A moment bootstrap for the infinite-U Hubbard model on a two-dimensional net with four-rings, 8-rings and four sites per cell at n = 1/4

Spin-½ electrons move on an infinite two-dimensional lattice with sites A, B, C and D in each cell, and the operators c are projected so that no site is doubly occupied. Each cell's bonds, with the far end's cell offset in brackets, are of four types:
  α: A–C, B–D
  β: A–D
  γ: B–C
  δ: C–C(1,0), B–B(1,1)
Coordination numbers are 2 for A and D, and 4 for B and C.

  H = −Σ_bonds t T_ij,

with T_ij = Σ_σ (c†_iσ c_jσ + h.c.) and n_i = n_i↑ + n_i↓. Here t = 1. There are n = 1/4 electrons per site, or 1 per cell, and e is the ground-state energy per site. Which families of operators raise the lower bound on e most?

Bounds on e are rounded outwards (lower ones down, upper ones up). Gaps and percentages come from the rounded bounds.

For any operators O_a, the matrix ⟨O_a† O_b⟩ is positive semidefinite. The expectation values (moments) of a ground state averaged over the symmetries of H obey this. So the least energy of all symmetric moments that do, and that have the given density, is a lower bound, which a sum of squares certifies. Sites are named by position, so B10 is site B of cell (1,0). The equations of motion
  [c↑(A00), H] = −[c↑(C00) + c↑(D00)] + 0.5 n(A00) [c↑(C00) + c↑(D00)] − (S(A00)·σ [c(C00) + c(D00)])↑,
  [c↑(B11), H] = −[c↑(B00) + c↑(C11) + c↑(D11) + c↑(B22)] + 0.5 n(B11) [c↑(B00) + c↑(C11) + c↑(D11) + c↑(B22)] − (S(B11)·σ [c(B00) + c(C11) + c(D11) + c(B22)])↑
suggest which O to try, with S_i the spin at i and σ the Pauli matrices.

Positive density matrices on single bonds, kept throughout, give e ≥ −0.8536. At that optimum the amplitudes g = ⟨c†_i↑ c_j↑⟩ around site B have Σg² = 3 × 0.213² + 0.088² ≈ 0.144, within Pauli's limit ⟨n↑⟩(1 − ⟨n↑⟩) = 0.213 × 0.787 ≈ 0.168. Operators are taken from windows: those of radius 0 to 5, counted in bonds, around the site A00 hold 1, 3, 6, 14, 32 and 64 sites. Taking as O every c_i and c†_i in the largest window gives −0.6814. That optimum has Σg² = 0.141² + 0.108² + 2 × 0.130² ≈ 0.065. The site is empty, spin up or spin down with probabilities 0.635, 0.1825 and 0.1825, and Cauchy–Schwarz limits Σg² to 0.635 × 0.1825 ≈ 0.116. With windows of radius 0, 1, 2, 3 and 5 this bound is −0.8536, −0.8536, −0.8257, −0.7020 and −0.6814.

Upper bounds come from trial states. Uncorrelated sites, filled at random, have energy 0. A Fermi sea with one fixed spin direction on each site (a net spin of 0.12 per site) gives e ≤ −0.5746. Separate strips holding 17/18 of the bonds, in matrix-product states of bond dimension 120, give e ≤ −0.5708. A gap is the distance from a lower bound to −0.5746, relative to the energy 0.5746 gained over the uncorrelated sites.

Each round now tries every remaining family and keeps the best. One-site operators fill the window of radius 3, and the others that of radius 2, which has 6 bonds. Here a pair i, j is a bond; a triple i, j, k is any three connected sites; l is two bonds from i; ñ_i = n_i − 2/3. Adjoints and all spin components are included. The 5-site ρ is the density matrix of the sites A00 B00 C00 D00 C10. A ground state also has ⟨[H, O]⟩ = 0, which is tried for number-conserving O of low degree whose equation needs no new moments. Trials above a size limit were skipped. Each entry is the rise of the rounded lower bound, in percent of the distance 0.1068 from −0.6814 to the upper bound, and 0 stands for anything under 0.05.
family | new moments at first | round 1 | round 2 | round 3 | round 4 | round 5
{n_i, S_i, c†_i c_j} | 128 | 0 | 0.9 | not tried | not tried | not tried
c_i c_j | 18 | 0 | 0.2 | 0 | 0 | 0.2
ñ_i c_j | 209 | 10.0 | 1.8 | not tried | not tried | not tried
S_i c_j | 226 | 35.4 | kept | kept | kept | kept
S_i S_j | 18 | 0 | 0 | 0 | 0 | 0
c†_i c_j c_k | 1213 | 29.3 | 15.4 | kept | kept | kept
ñ_i ñ_j c_k | 620 | 2.4 | 4.9 | not tried | not tried | not tried
c_i c_l | 32 | 0 | 0 | 0.3 | 0.3 | kept
S_i c_l | 328 | 5.4 | 11.9 | not tried | not tried | not tried
S_i S_l | 28 | 0 | 0 | not tried | not tried | not tried
5-site ρ | 545 | 0 | 2.3 | not tried | not tried | not tried
⟨[H, O]⟩ = 0 | 0 | no equations | 1.0 | 0.3 | kept | kept
Once S_i c_j is in, the gain from S_i c_l grows from 5.4% to 11.9%. Once S_i c_j is in, the gain from ñ_i ñ_j c_k grows from 2.4% to 4.9%. Most of what ñ_i c_j offered in round 1 is also supplied by S_i c_j.

In the ladder each row adds to those above it. The last columns are some uncertified means at one optimum. Sums and limits use their unrounded values.
added | moments | largest matrix | seconds for this solve alone | lower bound | gap | T_ij on α | T_ij on β | T_ij on γ | T_ij on δ | S_i·S_j on δ | Σg² | its Cauchy–Schwarz limit
bonds only | 14 | 2 | <0.1 | −0.8536 | 49% | 0.354 | 0.146 | 0.854 | 0.854 | 0.000 | 0.144 | 0.122
c_i | 138 | 64 | 0.2 | −0.6814 | 19% | 0.434 | 0.258 | 0.564 | 0.518 | −0.018 | 0.065 | 0.116
S_i c_j | 364 | 76 | 0.4 | −0.6436 | 12% | 0.453 | 0.318 | 0.482 | 0.434 | 0.012 | 0.051 | 0.111
c†_i c_j c_k | 1583 | 130 | 7 | −0.6271 | 9.1% | 0.439 | 0.299 | 0.456 | 0.438 | 0.004 | 0.049 | 0.112
⟨[H, O]⟩ = 0 | 1583 | 130 | 6 | −0.6268 | 9.1% | 0.432 | 0.286 | 0.468 | 0.444 | 0.004 | 0.050 | 0.113
c_i c_l | 1583 | 130 | 6 | −0.6265 | 9.0% | 0.432 | 0.286 | 0.469 | 0.443 | 0.004 | 0.050 | 0.113
c_i c_j | 1583 | 130 | 7 | −0.6263 | 9.0% | 0.432 | 0.287 | 0.469 | 0.443 | 0.004 | 0.050 | 0.113

From the bound −0.6263 after round 5, leaving out c_i costs 0.0697; c†_i c_j c_k costs 0.0160; S_i c_j costs 0.0089; c_i c_l costs 0.0005; ⟨[H, O]⟩ = 0 costs 0.0004; c_i c_j costs 0.0002.

The gap 0.0517 of the best bound splits among the terms of H by the difference of their uncertified means:
term | coefficient per site | mean in the bound | in the best trial state | part of the gap
T_ij on α bonds | −0.5 | 0.4318 | 0.4312 | 0.0003
T_ij on β bonds | −0.25 | 0.2867 | 0.4052 | −0.030
T_ij on γ bonds | −0.25 | 0.4686 | 0.4668 | 0.0005
T_ij on δ bonds | −0.5 | 0.4431 | 0.2820 | 0.081

Result: −0.6263 ≤ e ≤ −0.5746, a gap of 9.0%.